A particle in a convex octagon

The vertices are A(0, 0), B(4, 0), C(7, 1), D(6, 3), E(3, 5), F(2, 5), G(1, 4) and H(0, 2). Bound the lowest eigenvalue λ of the continuum −∇² with hard walls.

Bounds are rounded outwards (lower ones down, upper ones up), and mean energies are rounded up. Gaps and errors come from the printed bounds.

Each side has a linear function d that vanishes on it, and a point's distance from it is d/|∇d|.

side | function | length | value at (3, 2) | length/distance
AB | d₁ = y | 4 | 2 | 2
BC | d₂ = 3y + 4 − x | √10 | 7 | 10/7
CD | d₃ = 15 − 2x − y | √5 | 7 | 5/7
DE | d₄ = 21 − 2x − 3y | √13 | 9 | 13/9
EF | d₅ = 5 − y | 1 | 3 | 1/3
FG | d₆ = x + 3 − y | √2 | 4 | 1/2
GH | d₇ = 2x + 2 − y | √5 | 6 | 5/6
HA | d₈ = x | 2 | 3 | 2/3

The area is S = 25, the perimeter P = 19.654, and the last column adds up to Q = 7.9206. As 4d₁ + d₄ + d₇ = 23, the inradius is R ≤ 23/(4 + √13 + √5) ≤ 2.338. With j = 2.4048255… the first zero of J₀, the classical inequalities for convex regions give:

name | inequality | bound
Hersch | λ ≥ (π/2R)² | 0.4513
Makai | λ ≥ (πP/4S)² | 0.3812
Faber–Krahn | λ ≥ πj²/S | 0.7267
Pólya–Szegő | λ ≤ j²Q/2S | 0.9162
Pólya | λ ≤ (πP/2S)² | 1.525

Next, |∇ψ|² = (∂yψ)² + (∂xψ)². The longest chords in these directions are 5×(0, 1) (between F and (2, 0)) and 7×(1, 0) (between C and (0, 1)). On a chord t×v, the squared derivative along v costs at least π²/t², so λ ≥ π²(1/25 + 1/49) ≥ 0.5962.

Barta's bound is the infimum of −∇²φ/φ for a positive φ. With φ = d₁^0.9 d₂^0.1 d₃^0.5 d₄^0.5 d₅^0.5 d₆^0.1 d₈ that ratio is

0.09/d₁² + 0.9/d₂² + 1.25/d₃² + 3.25/d₄² + 0.25/d₅² + 0.18/d₆² − 0.54/(d₁d₂) + 0.9/(d₁d₃) + 2.7/(d₁d₄) + 0.9/(d₁d₅) + 0.18/(d₁d₆) + 0.1/(d₂d₃) + 0.7/(d₂d₄) + 0.3/(d₂d₅) + 0.08/(d₂d₆) + 0.2/(d₂d₈) − 3.5/(d₃d₄) − 0.5/(d₃d₅) + 0.1/(d₃d₆) + 2/(d₃d₈) − 1.5/(d₄d₅) − 0.1/(d₄d₆) + 2/(d₄d₈) − 0.1/(d₅d₆) − 0.2/(d₆d₈).

Exact Bernstein coefficients on 12 triangles show it to be at least 0.515. At (2.5, 2.6), where d = (2.6, 9.3, 7.4, 8.2, 2.4, 2.9, 4.4, 2.5), it is 0.5166. This bound is below Faber–Krahn's.

Crouzeix–Raviart elements prove λ₂ ≥ 1.73, so Temple's bound is mean − variance/(1.73 − mean). The trial states are d₁d₂d₃d₄d₅d₆d₇d₈ times a polynomial. The mean energy and variance below belong to the polynomial that is best for Temple, and Rayleigh's upper bound has its own.

degree | terms | mean | variance | Temple | Rayleigh | gap/Rayleigh | time
0 | 1 | 1.061 | 1.13 | no bound | 1.061 | – | 8 ms
1 | 3 | 0.9758 | 0.828 | no bound | 0.9723 | – | 9 ms
2 | 6 | 0.9065 | 0.61444 | 0.1603 | 0.8852 | 82% | 10 ms
4 | 15 | 0.8857 | 0.5089 | 0.2829 | 0.8410 | 66% | 20 ms
6 | 28 | 0.879261 | 0.424743 | 0.3799 | 0.8252 | 54% | 30 ms
8 | 45 | 0.8712 | 0.3718 | 0.4382 | 0.8191 | 47% | 60 ms

Lehmann–Goerisch with 1026 quintic finite-element functions gives 0.8141555 ≤ λ ≤ 0.8141563. Measured from the latter, Temple's error at degree 8 is about 76 times Rayleigh's. At G, with 161.6°, ψ grows as r^1.11, but these polynomials as r².